A donor in a prolate valley and a magnetic field

The masses along x, y and z are 1, 1 and 10. In effective atomic units H = ½(p_x + A_x)² + ½(p_y + A_y)² + 0.05p_z² − 1/r, with A = ½(−y, x, 0) for a field B = 1. Enclose E, the lowest level with L_z = m = 0 and odd parity under z → −z, in the 3D continuum.

Bounds are rounded outwards (lower ones down, upper ones up). Gaps and percentages come from the printed numbers.

Without the attraction the spectrum starts at E₀ = 0.5, the lowest Landau level.

Lowering every inverse mass to 0.1 and dropping the harmonic term leaves a Coulomb level with n = 2, so E ≥ −1/(2·0.1·2²) ≥ −1.2500. The kinetic energy contains 0.05(p_x² + p_y² + p_z²) and 0.45(p_x² + p_y²). Each can take part of the charge, as a Coulomb problem in 3 and 2 dimensions with n ≥ 2 and 1/2. Shares in the ratio 0.4 : 0.225 give E ≥ −1/1.25 ≥ −0.8000. From above, the trial function r e^(−λr) with nℓ = 2p has ⟨H⟩ = 0.23λ² − 0.5λ + 0.375/λ², and λ = 1.5 gives E ≤ −0.0658.

To prove E ≥ ε, show that H − ε has no negative eigenvalue. For a share t of the kinetic energy, write H − ε = [t(p² + λ²)/2 − 1/r] + W. The bracket is diagonal in the Sturmians, which are Coulomb functions with the common exponent λ and ⟨1/r⟩ = 1. Its entries are tλn − 1, with n = radial nodes + ℓ + 1, so only the first few are negative. W is a sum of squares ‖Xψ‖². Projecting each Xψ on a few Sturmians can only lower it, and leaves a finite matrix (Bazley–Fox).

Take t = 0.1, λ = 3.9 and ε = −0.3106, so that W = 0.45|p_x − ip_y − ½i(x − iy)|² + 0.0125(x² + y²) + 0.0001 in this sector, where |X|² means X†X. Drop the last term, which is positive. Let c₁ to c₈ be ψ's coefficients on (nℓ) = 2p, 3p, 4p, 4f, 5p, 5f, 6p, 6f. The bracket is nonnegative on all others, and on these it gives
  −0.22c₁² + 0.17c₂² + 0.56c₃² + 0.56c₄² + 0.95c₅² + 0.95c₆² + 1.34c₇² + 1.34c₈².
Projected on n ≤ 4, the term in |p_x − ip_y − ½i(x − iy)|² adds
  1.118(c₁ + 0.5366c₂ − 0.3360c₃ + 1.117c₄ − 0.2491c₅ + 0.4322c₆ + 0.01745c₇ − 0.02798c₈)²
  + 0.8818(c₂ + 0.3185c₃ − 0.1974c₄ − 0.7344c₅ + 1.292c₆ + 0.04685c₇ − 0.07513c₈)².
The term in x² + y² adds
  0.001264(c₁ − (3/2)c₂ + (3√10/10)c₃ − (2√10/5)c₄ − (√5/10)c₅ + (√5/5)c₆)²
  + 0.002213(c₂ − (3√10/5)c₃ + (8√10/35)c₄ + (3√5/5)c₅ − (22√5/35)c₆ − (2√35/35)c₇ + (6√10/35)c₈)².
The sum has the diagonal 0.899, 1.38, 0.785, 1.99, 1.50, 2.64, 1.34, 1.35. Eliminating c₈ down to c₁ gives the pivots 1.35, 1.34, 2.62, 1.15, 1.95, 0.635, 0.516, 0.032. With no negative pivots, E ≥ −0.3106.

Now every square is projected on n ≤ N + 1 and ℓ ≤ max ℓ + 1. The upper bound is Rayleigh–Ritz's on n ≤ N, with its own λ, and both are checked in interval arithmetic.
N | max ℓ | functions | λ | t | lower | upper | gap/binding | seconds, given λ
2 | 1 | 1 | 4 | 0.093 | −0.292 | −0.06 | 0.33 | 0.04
3 | 2 | 2 | 3.5 | 0.099 | −0.284 | −0.07 | 0.31 | 0.05
4 | 3 | 4 | 4 | 0.083 | −0.210 | −0.161 | 0.071 | 0.06
6 | 5 | 9 | 4 | 0.082 | −0.1975 | −0.1868 | 0.015 | 0.05
8 | 7 | 16 | 5 | 0.053 | −0.19504 | −0.1928 | 0.0032 | 0.06
11 | 10 | 30 | 5 | 0.053 | −0.19456 | −0.19412 | 6.3e-4 | 0.07
15 | 14 | 56 | 6 | 0.037 | −0.1944427 | −0.194419 | 3.4e-5 | 0.07
21 | 18 | 108 | 8 | 0.021 | −0.19443426 | −0.19443327 | 1.4e-6 | 0.09
29 | 22 | 198 | 10 | 0.013 | −0.194433901 | −0.194433856 | 6.5e-8 | 0.2
The binding energy obeys 0.694433856 ≤ E₀ − E ≤ 0.694433901, and relative gaps use its lower end. The earlier lower bounds fall short of the best upper one by 152% (heaviest mass), 87% (split charge) and 17% (the worked projection).

At N = 15 and ε = −0.1944427, W = 0.4815|p_x − ip_y − ½i(x − iy)|² + 0.004625(x² + y²) + 0.0315p_z² + 0.0099427. Without the term in |p_x − ip_y − ½i(x − iy)|², the bound is −1.4; without x² + y², the bound is −0.2002; without p_z², the bound is −0.42.

Keeping only the lowest angular momenta, at N = 15 and the same λ, with t searched afresh:
max ℓ | its weight in ψ at N = 29 (uncertified) | lower | upper
1 | 0.8327 | −0.35 | −0.07
3 | 0.1443 | −0.213 | −0.163
5 | 0.0199 | −0.1971 | −0.1875
7 | 0.0027 | −0.19487 | −0.1930
9 | 3.8e-4 | −0.194512 | −0.19417

The best Ritz function's moments (uncertified), with the first trial's in brackets, are ⟨1/r⟩ ≈ 1.00 (0.750), ⟨x² + y²⟩ ≈ 1.22 (1.33), ⟨z²⟩ ≈ 0.567 (2.00), ⟨p_x² + p_y²⟩ ≈ 0.872 (0.900) and ⟨p_z²⟩ ≈ 4.35 (1.35).

Varying B:
B | E₀ | binding at least | at most
0.3 | 0.15 | 0.51873 | 0.51874
0.7 | 0.35 | 0.63052 | 0.63053
1 | 0.5 | 0.69443 | 0.69444
1.4 | 0.7 | 0.76462 | 0.76463

The sector's lowest level of H + gp_z² is concave in g, and its slope is the mean ⟨p_z²⟩. So the chords between lower bounds at ±g and E ≤ −0.194433856 enclose that mean.
g | lower at g | lower at −g | mean ≥ | ≤
0.01 | −0.155066376 | −0.243302481 | 3.93 | 4.89
0.002 | −0.185919785 | −0.203320664 | 4.25 | 4.45
0.0002 | −0.193566214 | −0.195305310 | 4.338 | 4.358